A random-field ferromagnet on the square-octagon lattice, repeating every 24 sites

The infinite square-octagon lattice consists of the integer points (x, y) with exactly one coordinate divisible by 3, with metric R² = x² + y². Spins σ = ±1 have H = −Σ J σσ′ − Σ η σ, with bonds on the pairs at R² = 1 and those at 2. The couplings have periods (9,0) and (0,6). A cell's sites are a (1,0), b (2,0), c (4,0), d (5,0), e (7,0), f (8,0), g (0,1), h (3,1), i (6,1), j (0,2), k (3,2), l (6,2), m (1,3), n (2,3), o (4,3), p (5,3), q (7,3), r (8,3), s (0,4), t (3,4), u (6,4), v (0,5), w (3,5), x (6,5). Two letters name a bond, which may cross into the next cell. Unless listed, J = 1 and η = 0.

Sample 1: η = −1 on f, g, n; η = 1 on e; η = −2 on c, m; η = −3 on k; η = 3 on d, q.
Sample 2: η = −1 on e; η = 1 on w; η = −2 on f, t; η = 2 on k, p, q, u; η = 3 on c, j, o, x.
Sample 3: η = −1 on e; η = 1 on r, s, w; η = −2 on a; η = 2 on g, j, p, q; η = −3 on c, n, u, x; η = 3 on h, l, m.
Sample 4: η = −1 on g; η = 1 on e, v; η = −2 on i; η = 2 on s, w; η = 3 on n.

Bound each sample's ground-state energy per cell, E₀, over all configurations of the infinite lattice.

Per cell, E = −S + 2W, where S is the sum of the strengths |J| and |η|, and W is that sum over the broken (positive) terms. A path of bonds between opposite fields, written [a…b], must break a bond or an end's field. If such paths are weighted so that those through each term add to at most its strength, their total weight is at most W. Those tried here repeat no letter and have at most 6 terms.

Sample 1 has S = 53. Its shortest candidates have 3 terms ([cd], [ef]), and the best weights give W ≥ 2. Breaking cd, ef in every cell would pay for these, but gives [gjrq] no break. Allowing up to 4, 5, 6 terms (3, 11, 28 candidates) gives 2, 3, 4.
The certificate puts weight 1 on [cd], [ef], [msrq], [kopuq]. So E₀ ≥ −53 + 2·4 = −45.
Setting σ = +1 only on d, e, i, l, p, q, u, x breaks cd, ef, op, qr, so W = 4 and E₀ = −45. The shortest paths proved 50% of W.

Sample 2 has S = 62. Its shortest candidates have 3 terms ([ex], [ot], [tw]), and the best weights give W ≥ 3. Breaking ex, ot, tw in every cell would pay for these, but gives [fgj] no break. Allowing up to 4, 5 terms (10, 22 candidates) gives 4, 5.
The certificate puts weight 1 on [ot], [tw], [fex], [fgj], [eilp]. So E₀ ≥ −62 + 2·5 = −52.
Setting σ = +1 on the whole cell breaks e, f, t (a single letter is a field), so W = 5 and E₀ = −52. The shortest paths proved 60% of W.

Sample 3 has S = 71. Its shortest candidates have 3 terms ([ag], [ch], [cw], [mn], [pu], [qu]), and the best weights give W ≥ 6. Breaking ag, ch, cw, mn, pu, qu in every cell would pay for these, but gives [abw] no break. Allowing up to 4, 5 terms (21, 52 candidates) gives 9, 11.
The certificate puts weight 1 on [ag], [ch], [cw], [mn], [pu], [qu], [abh], [efg], [hkn], [lidx], [ntop]. So E₀ ≥ −71 + 2·11 = −49.
Setting σ = −1 only on c, d, e, i, n, u, x breaks ch, cw, ef, il, kn, mn, nt, pu, qu, a, so W = 11 and E₀ = −49. The shortest paths proved 55% of W.

Sample 4 has S = 48. Its shortest candidate has 3 terms ([ei]), and the best weights give W ≥ 1. Breaking ei in every cell would pay for it, but gives [efg] no break. Allowing up to 4, 5 terms (4, 13 candidates) gives 2, 3.
The certificate puts weight 1 on [ei], [gfv], [idcw]. So E₀ ≥ −48 + 2·3 = −42.
Setting σ = +1 on the whole cell breaks g, i, so W = 3 and E₀ = −42. The shortest paths proved 33% of W.

All this took 0.08 s, with the cell's paths already listed.